Diffusion coefficient of an exclusion process with neighbour-dependent hopping

Each site of an infinite chain is empty (0) or holds a particle (1). Strings of adjacent sites change at these rates:
0101 ⇌ 0011: 1 both ways
1100 ⇌ 1010: 1 both ways
In equilibrium the sites are independent, and 0, 1 have probabilities 1/3, 2/3. Particles are conserved, so there is no gap: if nothing else is conserved, hydrodynamics predicts that a wave of small wave number k relaxes at the rate Dk². Bound the Green–Kubo coefficient D.

Bounds are rounded outwards (lower ones down, upper ones up). Percentages come from the printed bounds, and the one after “at least” is rounded down.

The density is 2/3, and the particle number's variance per site is χ = 2/9. By the Varadhan–Spohn formula, Dχ is the infimum of ΣPc(d + δG)². The sum is over the forward moves, of probability P, rate c and particle displacement d, and δG is the change in any weighted count G of local patterns. G = 0 gives Dχ ≤ (4/81) + (4/81) = 8/81, so D ≤ 4/9.

Upper bounds. Let N count a pattern, with * for any site. Scaling one count optimally removes b²/A, where b = ΣPc·d·δG and A = ΣPc·δG². For G = N(1*11) − N(11*1), the flux Pc splits by (d, δG) as (1, −1): 320/6561, (1, 0): 296/6561, (1, 1): 32/6561. The distinct gains from a pattern of up to 4 sites that contains no 0, alone or less its mirror image:
G | b | A | D ≤
N(1*11) | −16/729 | 80/2187 | 0.3852
N(1*11) − N(11*1) | −32/729 | 352/6561 | 0.2829

Lower bounds. Take other reversible rates a, of either sign, on the same moves, such that forward minus backward rates in a window equal h(window less its last site) − h(window less its first). Then ΣPa·δG = 0 for every G, and Cauchy–Schwarz gives Dχ ≥ (ΣPad)²/Σ(Pa²/c).
With each rule padded to 8 sites, take a = −1 for 00010100→00001100, −1 for 01010100→01001100, −1 for 10010100→10001100, 1 for 11010101→11001101, 1 for 11010110→11001110, 1 for 11010111→11001111, −1 for 00110000→00101000, −1 for 00110001→00101001, −1 for 00110010→00101010, 1 for 01110011→01101011, 1 for 10110011→10101011, 1 for 11110011→11101011, and otherwise 0. Then h = −[***11**] + [***11*1] + [***111*] − [***1111] + [**1*1**] − [**1*1*1] − [**1*11*] + [**1*111] − [**11***] + [**11*1*] + [**111**] − [**1111*] − [*1*1*1*] + [*1*1*11] + [*1*11**] − [*1*11*1] − [*11**11] − [*11*1**] + [*11*1*1] + [*11*11*] + [*111***] − [*1111**] − [1*1*1**] + [1*1*11*] + [1*11***] − [1*11*1*] − [11**11*] + [11*1*1*] + [111*1**] − [1111***], where brackets test a pattern. So Dχ ≥ (8/243)²/(296/6561), and D ≥ 4/37.

Optimizing over all patterns, or all such rates, within a window:
sites | independent choices of a | D ≥ | D ≤ | seconds
2 | – | – | 0.4445 | <0.01
3 | – | – | 0.4445 | <0.01
4 | 0 | none | 0.2829 | <0.01
5 | – | – | 0.2829 | 0.01
6 | 0 | none | 0.2588 | 0.02
7 | – | – | 0.2521 | 0.2
8 | 1 | 0.1081 | 0.2345 | 0.4
10 | 3 | 0.1081 | – | 1

So 4/37 ≤ D ≤ 0.2345, a width of 54% of the upper bound. The uncorrelated estimate G = 0 is too high by at least 89%. With the same rates at other densities (a on 8 sites, G on 7):
density | bound from G = 0 | D ≥ | D ≤
2/11 | 0.2976 | 0.1830 | 0.2118
2/5 | 0.4800 | 0.04743 | 0.2548
6/7 | 0.2449 | 0.1723 | 0.1868
18/19 | 0.09973 | 0.08916 | 0.08995